Smearing bounds for a quantum plasma of two species

Point charges Z fill space on a rigid background of charge density −3/(4πr_s³), with Coulomb forces, in Hartree units. We bound the ground-state energy per particle, ε, at r_s = 0.04, 0.4, 3 and 8.

Species | Fixed share | Z | Mass | Statistics
A | 0.6 | 4 | 1 | Fermi, one flavour
B | 0.4 | 5 | 3 | Fermi, two flavours

Bounds are rounded outwards (lower ones down, upper ones up) unless marked ≈, and each species' trial energy is rounded up. Gaps come from the printed numbers.

Following Lieb and Narnhofer, smear each charge over a radius R, with a share Q(y) of it within yR. By Newton's theorem that lowers the repulsion, and with the self-energies Z²α/R added the electrostatic energy is positive. Here α = (1 + ∫₀¹Q²/y² dy)/2. The background costs ZβR²/(2r_s³) more, with β = ∫₀¹y² dQ. The best R = r_s∛(Zα/β) bounds the potential energy by −cZ^(5/3)/r_s, where c = (3/2)∛(α²β).

(a) The density ∝ y(1 + 4y)(1 − y⁴) has Q = (90/173)y⁴ + (288/173)y⁵ − (45/173)y⁸ − (160/173)y⁹, so Q²/y² = (8100/29929)y⁶ + (51840/29929)y⁷ + (82944/29929)y⁸ − (8100/29929)y¹⁰ − (54720/29929)y¹¹ − (92160/29929)y¹² + (2025/29929)y¹⁴ + (14400/29929)y¹⁵ + (25600/29929)y¹⁶. Then 2α = 1 + 8100/209503 + 6480/29929 + 9216/29929 − 8100/329219 − 4560/29929 − 92160/389077 + 135/29929 + 900/29929 + 25600/508793 = 628564260/509301793, and β = 60/173 + 1440/1211 − 36/173 − 1440/1903 = 7608/13321. So ∛(α/β) = 1.026 and c ≤ 0.9021.

(b) The density ∝ (1 + 5y²)(1 − y³)/y² has Q = (12/19)y + (20/19)y³ − (3/19)y⁴ − (10/19)y⁶, so Q²/y² = 144/361 + (480/361)y² − (72/361)y³ + (400/361)y⁴ − (360/361)y⁵ + (9/361)y⁶ − (400/361)y⁷ + (60/361)y⁸ + (100/361)y¹⁰. Then 2α = 1 + 144/361 + 160/361 − 18/361 + 80/361 − 60/361 + 9/2527 − 50/361 + 20/1083 + 100/3971 = 146464/83391, and β = 4/19 + 12/19 − 2/19 − 15/38 = 13/38. So ∛(α/β) = 1.369 and c ≤ 0.9621.

(c) The density ∝ (1 + 5y²)(1 − y⁴) has Q = (21/40)y³ + (63/40)y⁵ − (9/40)y⁷ − (7/8)y⁹, so Q²/y² = (441/1600)y⁴ + (1323/800)y⁶ + (3591/1600)y⁸ − (651/400)y¹⁰ − (4329/1600)y¹² + (63/160)y¹⁴ + (49/64)y¹⁶. Then 2α = 1 + 441/8000 + 189/800 + 399/1600 − 651/4400 − 333/1600 + 21/800 + 49/1088 = 29358/23375, and β = 63/200 + 9/8 − 7/40 − 63/88 = 151/275. So ∛(α/β) = 1.046 and c ≤ 0.9008.

The uniform ball has α = β = 3/5 and c = 9/10, the best of these. Here ⟨Z^(5/3)⟩ = 0.6 × 10.079 + 0.4 × 14.620 = 11.895, which one radius for all would raise to ∛(⟨Z²⟩²⟨Z⟩) = ∛(19.6² × 4.4) = 11.912. Ideal Fermi seas bound the kinetic energy by (0.6 × 0.46469 + 0.4 × 0.074466)/r_s² ≈ 0.30860/r_s². From above, fermions take the best of a Fermi sea, a polarized one and a polarized determinant of Gaussians on a bcc lattice. The species are either mixed but independent, or apart in neutral domains, and the table has each one's energy per particle.

r_s | 0.04 | 0.4 | 3 | 8
ε ≥, uniform balls of one radius | −75.2 | −24.88 | −3.540 | −1.336
ε ≥, (a) | −75.4 | −24.90 | −3.543 | −1.337
ε ≥, (b) | −93.3 | −26.69 | −3.781 | −1.426
ε ≥, (c) | −75.1 | −24.86 | −3.538 | −1.335
ε ≥, uniform balls with R ∝ ∛Z | −74.8 | −24.84 | −3.535 | −1.334
A mixed | 171.6 (sea) | −9.73 (crystal) | −2.033 (crystal) | −0.824 (crystal)
B mixed | −88.3 (polarized) | −20.01 (crystal) | −3.105 (crystal) | −1.201 (crystal)
ε ≤, mixed | 67.7 | −13.84 | −2.461 | −0.974
A apart | 289.6 (sea) | −10.81 (crystal) | −2.430 (crystal) | −0.996 (crystal)
B apart | −88.7 (sea) | −25.06 (crystal) | −3.993 (crystal) | −1.551 (crystal)
ε ≤, apart | 138.3 | −16.51 | −3.055 | −1.218
best gap/(0.9⟨Z^(5/3)⟩/r_s) | 53% | 31% | 13% | 8.7%